Weighted clusters for the transverse-field Ising ferromagnet on the bilayer honeycomb lattice, J = (−1, −0.8), h = 4

Spins 1/2 with Pauli matrices X, Y, Z sit on the infinite bilayer honeycomb lattice. Its 2D cell has four sites (A1 to A4), and A2(−1,0) is A2 shifted by (−1,0) cells. Each cell's eight bonds form two symmetry classes:
class 1, J₁ = −1: A1–A2, A1–A2(−1,0), A1–A2(0,−1), A3–A4, A3–A4(1,0), A3–A4(0,1) (in a layer, making separate nets)
class 2, J₂ = −0.8: A1–A4, A2–A3 (rungs, making dimers)
H = Σ J ZᵢZⱼ − h Σ Xᵢ counts each bond once, with h = 4. Bound the ground-state energy per site, e.

Bounds are rounded outwards (lower ones down, upper ones up). Unless stated otherwise, gaps and percentages come from the printed numbers.

Let z₁, z₂ be the means of ⟨ZZ⟩ over each class and x that of ⟨X⟩ over the sites. Then e = −1.5 z₁ − 0.4 z₂ − 4x. A site's X term anticommutes with its half of its bonds, of norm 1.9. Their squares add, so e ≥ −√(4² + 1.9²) ≥ −4.4284.

Any state bounds e from above. These repeat a unit along the given cell vectors, perhaps with commuting or disjoint gates on top, so that interval arithmetic can evaluate them on the infinite lattice.
optimized unit | repeated by | e ≤
four unentangled spins | (1,0) (0,1) | −4 + 10⁻⁶
four spins with 8 commuting gates exp(−iθSᶻSᶻ), one a bond, in local axes | (1,0) (0,1) | −4.1100
one 16-site cluster | (2,0) (0,2) | −4.0853
one 12-site cluster joined by three 4-site gates | (1,1) (1,−2) | −4.1163

For Anderson's cluster bound, spread one cell's total couplings, −6 for z₁, −1.6 for z₂ and −16 for x, over the matching terms in a cluster, to make an operator W. Averaged over its symmetry copies, ⟨W⟩ = 4e in the ground state, so e ≥ λ/4 for its lowest eigenvalue λ. The weights can be tuned, and other terms added with weights that cancel over equivalent places, since neither changes that average. These are six of 38 clusters tried with tuned weights, each the best trade-off of bound and simplicity in its size range, except III, picked as a weaker contrast:
I, A1 with its four neighbours: A1, A4, A2, A2(−1,0), A2(0,−1)
II, a class-1 bond with five of its six neighbours: A1, A2, A3, A1(1,0), A1(0,1), A2(−1,0), A2(0,−1)
III, A1 with three of its four neighbours and three further sites: A1, A2, A2(−1,0), A2(0,−1), A3, A3(−1,0), A3(0,−1)
IV, a class-1 bond with its six neighbours: A1, A2, A3, A4, A1(1,0), A1(0,1), A2(−1,0), A2(0,−1)
V, A1 with its four neighbours and six further sites: A1, A4, A2, A2(−1,0), A2(0,−1), A1(1,0), A1(−1,0), A1(0,1), A1(0,−1), A1(1,−1), A1(−1,1)
VI, A1 with its four neighbours and seven further sites: A1, A2, A4, A2(−1,0), A2(0,−1), A3, A3(−1,0), A3(0,−1), A1(1,−1), A1(−1,1), A1(−1,0), A1(0,−1)

The table has certified lower bounds on e, with the number of free weights in brackets. The gap is from a row's best bound to the best trial state's energy, relative to that energy's magnitude, 4.1163.
cluster | sites | bonds by class | equal weights | tuned weights | added pair terms | added three-site terms | gap | seconds
I | 5 | 3+1 | −4.2951 | −4.1710 (2) | none free | none free | 1.3% | 0.1
II | 7 | 5+1 | −4.2767 | −4.1580 (6) | −4.1474 (22) | −4.1474 (83) | 0.76% | 0.9
III | 7 | 3+3 | −4.3643 | −4.1898 (2) | −4.1887 (5) | −4.1887 (20) | 1.8% | 0.3
IV | 8 | 6+2 | −4.2427 | −4.1474 (4) | −4.1376 (14) | −4.1375 (51) | 0.52% | 1
V | 11 | 9+1 | −4.2870 | −4.1464 (4) | −4.1364 (15) | −4.1364 (69) | 0.49% | 16
VI | 12 | 10+4 | −4.2133 | −4.1354 (14) | −4.1242 (88) | not run | 0.19% | 48
On VI, tuned weights close 80% of the gap from −4.2133 and added pair terms 12%. The 5 sites of I beat the 7 of III by 0.0177.

Number the sites of IV from 1 to 8. Each row's terms share its weight evenly.
for | terms | equal weight | mean in a ground state of that W | tuned weight
z₁ | 1–2 | −1 | 0.312 | −2.2
z₁ | 1–7, 1–8, 2–5, 2–6 | −4 | 0.267 | −3.7
z₁ | 3–4 | −1 | 0.282 | −0.1
z₂ | 1–4, 2–3 | −1.6 | 0.257 | −1.6
x | 1, 2 | −4 | 0.868 | −13.4
x | 3, 4 | −4 | 0.932 | −1
x | 5, 6, 7, 8 | −8 | 0.962 | −1.6
Equal weights let x be 0.868 on site 1 but 0.962 on the equivalent site 5. Tuning gives these two terms the weights −6.7 and −0.40, and both means become 0.950 in a mixture of the tuned W's lowest states. With these rounded weights, interval Cholesky factorization proves W ≥ −16.5897, so e ≥ −4.1475. The table's −4.1474 comes from a separate certificate, with the weights tuned to seven decimals.

That optimum still tells apart operators that the lattice makes equivalent. Added terms equalize the sets (a) and (b) in turn, each the best of up to four tried, using three of the ten further free weights.
set | added terms | mean just before its turn | weight
(a) | Y₁Y₃, Y₂Y₄ | −0.015 | 0.12
(a) | Y₃Y₅, Y₃Y₆, Y₄Y₇, Y₄Y₈ | −0.110 | −0.12
(b) | Y₁Y₂ | −0.131 | −2.08
(b) | Y₁Y₇, Y₁Y₈, Y₂Y₅, Y₂Y₆ | −0.119 | 1.92
(b) | Y₃Y₄ | −0.117 | 0.16
The seven earlier weights are now −4.4, −1.79, 0.19, −1.6, −15.37, −0.3, −0.33. With this rounding, W ≥ −16.5563, so e ≥ −4.1391, a gain of 0.0084. With unrounded weights, the two steps bring 57% and 43% of the gain. The table's −4.1376 comes from a separate certificate, with all 14 free weights tuned to seven decimals.

The best lower bound is the table's entry for VI with added pair terms, whose certificate isn't printed. So −4.1242 ≤ e ≤ −4.1163, which is 0.1163 to 0.1242 below the unentangled state's −4. Quantum Monte Carlo on 896 sites at temperature 1/10 gives an uncertified −4.1192 ± 0.0009.
uncertified mean | optimum of cluster VI | best trial state | difference × coefficient in e
z₁ | 0.1519 | 0.1277 | 0.0363
z₂ | 0.1336 | 0.1164 | 0.0069
x | 0.9607 | 0.9695 | −0.0352
The last column adds up to 0.0080, which differs from cluster VI's gap of 0.0079 owing to rounding.

Retuning cluster V, without added terms, at other values of h gives these bounds, beside its uncertified means:
h | e ≥ | z₁ | z₂ | x
1 | −2.0330 | 0.93 | 0.93 | 0.27
2 | −2.4550 | 0.66 | 0.68 | 0.60
3 | −3.2220 | 0.29 | 0.33 | 0.88
5 | −5.1100 | 0.13 | 0.14 | 0.97
6 | −6.0883 | 0.10 | 0.11 | 0.98
8 | −8.0634 | 0.07 | 0.07 | 0.99
Used as a trial state at another h, the original ground state has energy e + (−x)(h − 4), which can't be below that row's bound. Since e ≤ −4.1163, h = 6 gives x ≤ (−6.0883 + 4.1163)/(−2) ≤ 0.986 and h = 3 gives x ≥ (−3.2220 + 4.1163)/1 ≥ 0.894.